A relativistic kinetic energy with a quartic potential in three dimensions

(a) A particle in three dimensions has H = √(p² + M²) + V with M = 2 and V = r⁴/2 + r²/4 − r/4 (ħ = c = 1). Enclose its lowest energy E₀ with angular momentum ℓ = 1.
(b) As in (a), with V = r⁴/2 + r²/4 − r/2.
(c) As in (a), with V = r⁴/2 + r²/4 − r.

Bounds are rounded outwards (lower ones down, upper ones up), and Kato's constant is rounded down. Gaps and percentages come from the rounded numbers as printed.

(a) Writing ψ = rYf(r), with Y a spherical harmonic, makes f a radial function in 5 dimensions, on which |p| acts as it does there. As e^(−t|p|) preserves positivity, Barta's |p| ≥ (|p|φ)/φ holds for φ > 0. On the Poisson kernel b(b² + r²)^(−3), and on its integral over b, |p| acts as −∂/∂b. By Cauchy–Schwarz, √(p² + M²) ≥ k|p| + M√(1 − k²) for 0 ≤ k ≤ 1.

Kato's inequality has the constant π/2 > 25/16 here, so |p| ≥ (25/16)/r. With k = 3/5 and U = V + (3/5)((25/16)/r),
  r(U − 21/16) = r⁵/2 + r³/4 − r²/4 − 21r/16 + 15/16 = (r − 5/6)²(r³/2 + 5r²/6 + 31r/24 + 1271/960) + (1/8640)(r − 25/2)² ≥ 0
so E₀ ≥ 21/16 + 8/5 = 233/80 > 2.91.

φ = (9/16 + r²)^(−2) gives |p| ≥ 3/(9/16 + r²). With k = 4/5 and U = V + (4/5)(3/(9/16 + r²)),
  (16r² + 9)(U − 2) = 8r⁶ + 17r⁴/2 − 4r³ − 119r²/4 − 9r/4 + 102/5 = (r − 1)²(8r⁴ + 16r³ + 65r²/2 + 45r + 283/32) + (605/32)(r − 43/55)² ≥ 0
so E₀ ≥ 2 + 6/5 = 16/5 = 3.2.

φ = (36/25 + r²)^(−3) gives |p| ≥ (6 − 5r²/6)/(36/25 + r²). With k = 4/5 and U = V + (4/5)((6 − 5r²/6)/(36/25 + r²)),
  (25r² + 36)(U − 43/20) = 25r⁶/2 + 97r⁴/4 − 25r³/4 − 737r²/12 − 9r + 213/5 = r(r − 1)²(25r³/2 + 25r² + 247r/4 + 369/4) + (184/3)(r − 5/6)² + 35r/36 + 1/135 ≥ 0
so E₀ ≥ 43/20 + 6/5 = 67/20 = 3.35.

Upper bound. The state f = e^(−a²r²/2) has ⟨H⟩ ≤ √(5a²/2 + 4) + 35/(8a⁴) + 5/(8a²) − 2/(3√π·a), by concavity of the root. That is least near a = 1.72, and a = 5/3 gives E₀ ≤ √394/6 + 567/1000 + 9/40 − 2/(5√π) < 3.88.

So 3.35 ≤ E₀ ≤ 3.88, a gap of 29% of the height above M + min V (1.85). Numerically (uncertified) E₀ ≈ 3.796. On the same scale the lower bounds 2.91, 3.20 and 3.35 miss it by 48%, 32% and 24%, and the upper by 4.5%.

(b) Kato's inequality has the constant π/2 > 25/16 here, so |p| ≥ (25/16)/r. With k = 3/5 and U = V + (3/5)((25/16)/r),
  r(U − 13/12) = r⁵/2 + r³/4 − r²/2 − 13r/12 + 15/16 = r(r − 5/6)²(r²/2 + 5r/6 + 31/24) + (29/27)(r − 59/64)² + 2731/110592 ≥ 0
so E₀ ≥ 13/12 + 8/5 = 161/60 > 2.68.

φ = (1 + r²)^(−2) gives |p| ≥ 4/(1 + r²). With k = 4/5 and U = V + (4/5)(4/(1 + r²)),
  (r² + 1)(U − 9/5) = r⁶/2 + 3r⁴/4 − r³/2 − 31r²/20 − r/2 + 7/5 = (r − 1)²(r⁴/2 + r³ + 9r²/4 + 3r + 7/40) + (81/40)(r − 7/9)² ≥ 0
so E₀ ≥ 9/5 + 6/5 = 3.

φ = (16/9 + r²)^(−3) gives |p| ≥ (20/3 − 3r²/4)/(16/9 + r²). With k = 4/5 and U = V + (4/5)((20/3 − 3r²/4)/(16/9 + r²)),
  (9r² + 16)(U − 23/12) = 9r⁶/2 + 41r⁴/4 − 9r³/2 − 373r²/20 − 8r + 52/3 = (r − 1)²(9r⁴/2 + 9r³ + 95r²/4 + 34r + 41/14) + (1587/70)(r − 55/69)² ≥ 0
so E₀ ≥ 23/12 + 6/5 = 187/60 > 3.11.

Upper bound. The state f = e^(−a²r²/2) has ⟨H⟩ ≤ √(5a²/2 + 4) + 35/(8a⁴) + 5/(8a²) − 4/(3√π·a), by concavity of the root. That is least near a = 1.69, and a = 5/3 gives E₀ ≤ √394/6 + 567/1000 + 9/40 − 4/(5√π) < 3.65.

So 3.11 ≤ E₀ ≤ 3.65, a gap of 31% of the height above M + min V (1.73). Numerically (uncertified) E₀ ≈ 3.574. On the same scale the lower bounds 2.68, 3.00 and 3.11 miss it by 52%, 33% and 27%, and the upper by 4.4%.

(c) Kato's inequality has the constant π/2 > 25/16 here, so |p| ≥ (25/16)/r. With k = 3/5 and U = V + (3/5)((25/16)/r),
  r(U − 3/5) = r⁵/2 + r³/4 − r² − 3r/5 + 15/16 = r(r − 1)²(r²/2 + r + 7/4) + (3/2)(r − 47/60)² + 41/2400 ≥ 0
so E₀ ≥ 3/5 + 8/5 = 11/5 = 2.2.

φ = (1 + r²)^(−2) gives |p| ≥ 4/(1 + r²). With k = 4/5 and U = V + (4/5)(4/(1 + r²)),
  (r² + 1)(U − 4/3) = r⁶/2 + 3r⁴/4 − r³ − 13r²/12 − r + 28/15 = (r − 1)²(r⁴/2 + r³ + 9r²/4 + 5r/2 + 35/24) + (5/24)(r − 7/5)² ≥ 0
so E₀ ≥ 4/3 + 6/5 = 38/15 > 2.53.

φ = (9/4 + r²)^(−3) gives |p| ≥ (15/2 − 2r²/3)/(9/4 + r²). With k = 4/5 and U = V + (4/5)((15/2 − 2r²/3)/(9/4 + r²)),
  (4r² + 9)(U − 57/40) = 2r⁶ + 11r⁴/2 − 4r³ − 67r²/12 − 9r + 447/40 = (r − 1)²(2r⁴ + 4r³ + 23r²/2 + 15r + 15/4) + (55/6)(r − 9/10)² ≥ 0
so E₀ ≥ 57/40 + 6/5 = 21/8 > 2.62.

Upper bound. The state f = e^(−a²r²/2) has ⟨H⟩ ≤ √(5a²/2 + 4) + 35/(8a⁴) + 5/(8a²) − 8/(3√π·a), by concavity of the root. That is least near a = 1.63, and a = 5/3 gives E₀ ≤ √394/6 + 567/1000 + 9/40 − 8/(5√π) < 3.20.

So 2.62 ≤ E₀ ≤ 3.20, a gap of 37% of the height above M + min V (1.57). Numerically (uncertified) E₀ ≈ 3.115. On the same scale the lower bounds 2.20, 2.53 and 2.62 miss it by 58%, 37% and 32%, and the upper by 5.4%.